Bounds on the charge dispersion of a superconducting island with Josephson energy 20 cos φ + 5 cos 4φ

A superconducting island has H = 4(n − g)² + V in units of its charging energy e²/2C, with V = 20 cos φ + 5 cos 4φ. The phase φ has period 2π, and n = −i d/dφ counts Cooper pairs, with no cut-off. The offset charge is g. Bound the charge dispersion, Δ, which is the ground energy at g = ½ minus that at g = 0.

Bounds, including derived ones, are rounded outwards (lower ones down, upper ones up). The relative width of Δ's interval comes from the printed numbers.

Gauging g away makes ψ periodic at g = 0 and antiperiodic at g = ½. Let E₀ be the lowest periodic level, and E₊ and E₋ the lowest even and odd antiperiodic ones, so that Δ = min(E₊, E₋) − E₀. In z = cos φ, V = 40z⁴ − 40z² + 20z + 5. Each of these states has the sign of a known function G, so μₜ = ∫zᵗ Gψ dφ are moments of a positive measure (Handy and Bessis). Write (H − E)Gh = GR, with primes for d/dz. Then ∫GRψ = 0 for h = zᵗ is their recursion, and their Hankel minors are nonnegative.
For E₀, with G = 1 and μ₀ = 1:
  R = (4z² − 4)h″ + 4zh′ + (40z⁴ − 40z² + 20z + 5 − E)h
  40μₜ₊₄ − 40μₜ₊₂ + 20μₜ₊₁ + [(4t² + 5) − E]μₜ − 4t(t − 1)μₜ₋₂ = 0
  μ₄ = −0.125 + 0.025E − 0.5μ₁ + μ₂
  μ₅ = −0.225μ₁ + 0.025Eμ₁ − 0.5μ₂ + μ₃
  μ₆ = 0.075 + 0.025E − 0.5μ₁ + 0.475μ₂ + 0.025Eμ₂ − 0.5μ₃
  μ₂μ₄ − μ₃² = −0.125μ₂ + 0.025Eμ₂ − 0.5μ₁μ₂ + μ₂² − μ₃² ≥ 0
For E₊, with G = cos(φ/2) and μ₀ = 1:
  R = (4z² − 4)h″ + (8z − 4)h′ + (40z⁴ − 40z² + 20z + 6 − E)h
  40μₜ₊₄ − 40μₜ₊₂ + 20μₜ₊₁ + [2(2t² + 2t + 3) − E]μₜ − 4tμₜ₋₁ − 4t(t − 1)μₜ₋₂ = 0
  μ₄ = −0.15 + 0.025E − 0.5μ₁ + μ₂
  μ₅ = 0.1 − 0.35μ₁ + 0.025Eμ₁ − 0.5μ₂ + μ₃
  μ₆ = 0.05 + 0.025E − 0.3μ₁ + 0.25μ₂ + 0.025Eμ₂ − 0.5μ₃
  μ₂μ₄ − μ₃² = −0.15μ₂ + 0.025Eμ₂ − 0.5μ₁μ₂ + μ₂² − μ₃² ≥ 0
For E₋, with G = sin(φ/2) and μ₀ = 1:
  R = (4z² − 4)h″ + (8z + 4)h′ + (40z⁴ − 40z² + 20z + 6 − E)h
  40μₜ₊₄ − 40μₜ₊₂ + 20μₜ₊₁ + [2(2t² + 2t + 3) − E]μₜ + 4tμₜ₋₁ − 4t(t − 1)μₜ₋₂ = 0
  μ₄ = −0.15 + 0.025E − 0.5μ₁ + μ₂
  μ₅ = −0.1 − 0.35μ₁ + 0.025Eμ₁ − 0.5μ₂ + μ₃
  μ₆ = 0.05 + 0.025E − 0.7μ₁ + 0.25μ₂ + 0.025Eμ₂ − 0.5μ₃
  μ₂μ₄ − μ₃² = −0.15μ₂ + 0.025Eμ₂ − 0.5μ₁μ₂ + μ₂² − μ₃² ≥ 0

An h with R > 0 contradicts this, and so excludes E. For G = 1 and E = −11,
  h = z⁴ − 3z² + 3z − 0.2
  h′ = 4z³ − 6z + 3
  h″ = 12z² − 6
  R = 40z⁸ − 160z⁶ + 140z⁵ + 192z⁴ − 180z³ − 76z² + 56z + 20.8
R is positive for −1 < z < 1, with minimum 0.51 at z ≈ −0.424. Here h changes sign at z ≈ 0.0718. Kept only where h < 0, so that hR < 0, the test function is a trial state of energy below E, so E₀ < −11.
For G = sin(φ/2) and E = −15,
  h = −z⁴ + 2z² + 1
  h′ = −4z³ + 4z
  h″ = −12z² + 4
  R = −40z⁸ + 120z⁶ − 20z⁵ − 141z⁴ + 24z³ + 98z² + 36z + 5
R is positive for −1 < z < 1, with minimum 0.089 at z ≈ −0.840. As h > 0 too, the local energy E + R/h exceeds E, and E₋ > −15 (Barta).
The table has the best bounds found as more moments are used, each with an exactly checked h. Diagonalization guides the search for E.

moments up to | E₀ | E₊ | E₋ | Δ | seconds
z⁴ | [−20.3, 25.2] | [−19.3, 26.2] | [−19.3, 26.3] | ≤ 46.5 | 0.09
z⁶ | [−17.7, −9.9] | [−7.7, 4.5] | [−17.8, −9.8] | ≤ 7.9 | 0.1
z⁸ | [−15.1, −12.0] | [−6.0, 0.5] | [−14.6, −13.1] | ≤ 2 | 0.1
z¹⁰ | [−13.93, −13.71] | [−4.12, −3.69] | [−13.93, −13.70] | ≤ 0.23 | 0.1
z¹² | [−13.851, −13.790] | [−3.97, −3.870] | [−13.833, −13.805] | ≤ 0.046 | 0.2
z¹⁶ | [−13.82095, −13.82051] | [−3.91259, −3.91197] | [−13.82034, −13.82015] | [0.00017, 0.00080] | 0.2
z²⁰ | [−13.8207330, −13.8207314] | [−3.9123157, −3.9123136] | [−13.82024157, −13.82024096] | [0.00048983, 0.00049204] | 0.4
z²⁴ | [−13.820732189, −13.820732184] | [−3.912314600, −3.912314595] | [−13.820241281, −13.820241279] | [0.000490903, 0.000490910] | 0.6

The last interval for Δ has a width of 1.4×10⁻⁵ times its midpoint. At g = ½ the ground state is odd about φ = 0 in this gauge, and the first excitation energy lies in [9.907926679, 9.907926686].

The same method gives Δ as the capacitance is scaled, with V and the unit of energy kept. The factor 3 was not tried, as diagonalization gives too small a Δ there.

factor | Δ
0.5 | [0.02057797, 0.02057831]
1 | [0.000490903, 0.000490910]
2 | [0.000002976, 0.000002991]